Temple's bound with a proved gap for a 16-site piece of the square lattice in the Hubbard model

The sites, with one orbital each, lie on a square grid:

     1
 2   3   4   5   6
 7   8   9  10  11
12  13  14
15  16

The 22 nearest-neighbour bonds are 2–3–4–5–6, 7–8–9–10–11, 12–13–14, 15–16, 1–3, 2–7, 3–8, 4–9, 5–10, 6–11, 7–12, 8–13, 9–14, 12–15 and 13–16. The Hamiltonian is H = −t Σ hᵢⱼ + U Σ nᵢ↑nᵢ↓, where hᵢⱼ = Σσ (c†ᵢσ cⱼσ + h.c.) hops along a bond. Here t = 1 and U = 2, so energies are in units of t.

With four electrons and total spin 0, this finite lattice model has 5,440 multiplets, with energies E₀ ≤ E₁ ≤ …. We bound E₀ from both sides, using only products of the Hamiltonian with vectors.

Bounds are rounded outwards: lower ones (including Temple's ρ) down, and upper ones (the mean energies) up. Differences and percentages come from the printed numbers.

Temple's inequality says that a state with mean energy m and variance σ² gives E₀ ≥ m − σ²/(ρ − m), provided that m < ρ ≤ E₁. It follows from ⟨(H − E₀)(H − ρ)⟩ ≥ 0. A Ritz value for E₁ is an upper bound, so it can't serve as ρ. But the repulsion is positive, so no level Eⱼ falls as U grows, and at U = 0 all are known. The one-electron levels are ±3.0972, ±2.3544, ±1.8758, ±1.4012, ±0.9731, ±0.5862, ±0.3034 and 0 (twice). Listing their occupations from the lowest up, the free singlets begin:

level | occupations | energy
E₀ | 22 | −10.9032
E₁ | 211 | −10.4246
E₂ | 2101 | −9.9500
E₃ | 202 | −9.9460
E₄ | 121 | −9.6818
E₅ | 21001 | −9.5219

The free E₁ gives ρ = −10.425, but at U = 2 the best trial state has m = −10.4382108, which leaves little room. So start from E₂ ≥ −9.950 and raise U in steps, with the start and the steps planned from the numerical low spectrum up to the final U. Eⱼ ≥ x means that at most j levels lie below x, so finding i of them in a window under x leaves at most j − i below the window, there and at all larger U. Residuals verify each value to 10⁻⁴ (0.02 s in all, without the planning).

U | known | eigenvalues found below that | conclusion
2 | E₂ ≥ −9.950 | −9.9728 | E₁ ≥ −9.973

So ρ = −9.973 is valid at U = 2. The trial states are Lanczos vectors grown from the free ground singlet, which has Σ⟨nᵢ↑nᵢ↓⟩ = 0.0001 + 0.0020 + 0.0118 + 0.0257 + 0.0409 + 0.0092 + 0.0166 + 0.0383 + 0.0338 + 0.0376 + 0.0087 + 0.0277 + 0.0441 + 0.0030 + 0.0054 + 0.0059 = 0.3108, and so m ≈ −10.9032 + 2×0.3108. The tridiagonal matrix begins with −10.28, −2.46, −2.25, 1.85, 1.97 on its diagonal and 1.01, 2.92, 4.31, 6.59 beside it. Lehmann's bound is Temple's for the vector of the same Krylov space that makes it highest. Widths are shares of the 0.157 that m gains in all.

Lanczos steps | m ≥ E₀ | σ² | ρ − m | Temple | width | Lehmann | width
0 | −10.281 | 1.01 | 0.308 | −13.6 | 2114% | −13.6 | 2114%
1 | −10.408 | 0.135 | 0.435 | −10.72 | 199% | −10.69 | 180%
2 | −10.427 | 0.0491 | 0.454 | −10.54 | 72% | −10.503 | 48%
3 | −10.432 | 0.0226 | 0.459 | −10.482 | 32% | −10.462 | 19%
4 | −10.435 | 0.00979 | 0.462 | −10.457 | 14% | −10.448 | 8.3%
6 | −10.43748 | 0.00253 | 0.46448 | −10.4430 | 3.5% | −10.4401 | 1.7%
8 | −10.43803 | 0.000651 | 0.46503 | −10.4395 | 0.94% | −10.43865 | 0.39%
10 | −10.43817 | 0.000151 | 0.46517 | −10.43850 | 0.21% | −10.43832 | 0.096%
12 | −10.438200 | 0.000033 | 0.465200 | −10.438271 | 0.045% | −10.438232 | 0.020%
15 | −10.4382108 | 0.000011 | 0.4652108 | −10.438235 | 0.015% | −10.438217 | 0.0039%

Taking E₀ ≈ −10.4382108, after one step the upper bound is off by 0.030 and Temple's by 0.28. The inequality allows the admixed states to sit at ρ, 0.465 above E₀, while their typical excitation energy σ²/(m − E₀) is 0.135/0.030 ≈ 4.5. Temple's last bound is −10.438235, and Lehmann's best gives −10.438217 ≤ E₀ ≤ −10.4382108. This singlet is nondegenerate, with the next at least 0.4652108 higher.